Making a bootstrap see the offset charge of two capacitively coupled Josephson junctions

Superconducting islands 1 and 2 and the ground, 0, are joined by the junctions 1–2 and 2–0 (area 0.75). A junction of the default area, 1, has capacitance C and Josephson energy 2, in units of e²/2C. A further capacitance 0.5C joins each of 1–0 and 2–0. H = 4(n − g)ᵀc⁻¹(n − g) + V, where c is the capacitance matrix in units of C, nⱼ = −i ∂/∂φⱼ counts Cooper pairs, with no cut-off, the offset charges are g = (0.1, 0.5), and
  V = −1.5 cos φ₂ − 2 cos(φ₁ − φ₂).
Bound the ground energy E₀.

Bounds, including those on the charging energy, ε and the shift, are rounded outwards (lower ones down, upper ones up). Gaps and percentages come from the printed numbers.

Here c = [1.5, −1; −1, 2.25], so the charging energy at g = 0 is (72n₁² + 64n₁n₂ + 48n₂²)/19. With the offsets it is (1800n₁² + 1600n₁n₂ + 1200n₂² − 1160n₁ − 1360n₂ + 398)/475. With uⱼ = exp(iφⱼ), n − g has the same commutators as n, so squares alone can't prove more than the ground energy at g = 0. But charges are integers, which makes each of these products P nonnegative:
  n₁(n₁ − 1), n₂(n₂ − 1), (n₁ + n₂)(n₁ + n₂ − 1), (n₁ − n₂)(n₁ − n₂ + 1)

Subtracting
  (n₁ + n₂)(n₁ + n₂ − 1)
leaves the charging energy (1325n₁² + 650n₁n₂ + 725n₂² − 685n₁ − 885n₂ + 398)/475, which is at least 0.2322 for all real n. Its offset can only raise the energy, so E₀ ≥ 0.2322 + min ε, where ε is the local energy of any exp F under (53n₁² + 26n₁n₂ + 29n₂²)/19 + V. Take
  F = 0.5 cos φ₂ + 0.4 cos(φ₁ − φ₂)
  ∂₁F = −0.4 sin(φ₁ − φ₂)
  ∂₂F = −0.5 sin φ₂ + 0.4 sin(φ₁ − φ₂)
  ε = (−1621 − 640 cos φ₁ − 2800 cos φ₂ − 3120 cos(φ₁ − φ₂) + 725 cos 2φ₂ + 640 cos(φ₁ − 2φ₂) + 896 cos(2φ₁ − 2φ₂))/3800
A sum of squares proves ε ≥ −1.71, so E₀ ≥ −1.4778. With more harmonics,
  F = 0.08 cos φ₁ + 0.68 cos φ₂ + 0.51 cos(φ₁ − φ₂) − 0.03 cos 2φ₂ − 0.01 cos(φ₁ − 2φ₂) − 0.02 cos(2φ₁ − 2φ₂)
  ε = (−285201 − 27292 cos φ₁ − 177232 cos φ₂ + 2624 cos 2φ₁ + 23936 cos(φ₁ + φ₂) − 173976 cos(φ₁ − φ₂) + 64928 cos 2φ₂ + 41344 cos(2φ₁ − φ₂) − 1248 cos(φ₁ + 2φ₂) + 91384 cos(φ₁ − 2φ₂) − 23664 cos 3φ₂ + 55624 cos(2φ₁ − 2φ₂) − 15912 cos(φ₁ − 3φ₂) + 1044 cos 4φ₂ − 2560 cos(3φ₁ − 2φ₂) − 16048 cos(2φ₁ − 3φ₂) + 540 cos(φ₁ − 4φ₂) − 22848 cos(3φ₁ − 3φ₂) + 885 cos(2φ₁ − 4φ₂) + 576 cos(3φ₁ − 4φ₂) + 896 cos(4φ₁ − 4φ₂))/380000
Now ε ≥ −1.37, so E₀ ≥ −1.1378. On the charge states (−1, 1), (0, 0), (0, 1), (1, −1), (1, 0),
  H = [1598/475, −1, 0, 0, 0; −1, 398/475, −0.75, −1, 0; 0, −0.75, 238/475, 0, −1; 0, −1, 0, 1998/475, −0.75; 0, 0, −1, −0.75, 1038/475],
and the vector (0.22, 0.86, 1, 0.25, 0.43) gives E₀ ≤ −0.57.

Level L imposes ⟨O†O⟩ ≥ 0 on products of up to L of V's exponentials, or up to L − 1 and one charge, and ⟨O†PO⟩ ≥ 0 on products of up to L − 1. The duals are checked exactly. The gap is the distance to the best upper bound, relative to the shift E₀(g) − E₀(0) ≈ 0.161.

L | free moments | lower bound without P | with P | gap | seconds
1 | 15 | −1.36 | −1.28 | 2.8 | 0.02
2 | 67 | −1.014 | −0.860 | 0.24 | 0.1
3 | 167 | −0.9843 | −0.8251 | 0.024 | 3
4 | 315 | −0.98201 | −0.82164 | 0.0027 | 25

A trial state with all |nⱼ| ≤ 15 gives E₀ ≤ −0.82120. At g = 0, the last bound without P and a similar trial state put E₀(0) in [−0.98201, −0.98185], so the shift lies in [0.16021, 0.16081]. At level 2 the heaviest term with P is about 1.1 O†PO, with P = (n₁ + n₂)(n₁ + n₂ − 1) and O ≈ 1 − 0.2u₂ − 0.1u₂⁻¹ + 0.1u₁⁻¹u₂, rounded to tenths and without any smaller terms.

kept at level 3 (selected cases) | lower bound | part of the full gain
no P | −0.9843 | 0%
only ⟨P⟩ ≥ 0 | −0.9319 | 32.9%
⟨O†PO⟩ with up to one exponential | −0.8396 | 90.9%
only single islands' P | −0.8997 | 53.1%
only P = n₁(n₁ − 1) | −0.9721 | 7.7%
only P = n₂(n₂ − 1) | −0.9039 | 50.5%
only P = (n₁ + n₂)(n₁ + n₂ − 1) | −0.8447 | 87.7%
everything | −0.8251 | 100%

The last optimum without P has ⟨n⟩ = g, and its least ⟨P⟩ is ⟨(n₁ + n₂)(n₁ + n₂ − 1)⟩ = −0.11, which no integer charge allows.

As the first offset varies:

g₁ | E₀, from level 3 and a trial state
0 | [−0.8229, −0.8193]
0.2 | [−0.8275, −0.8242]
0.3 | [−0.8274, −0.8245]
0.4 | [−0.8251, −0.8222]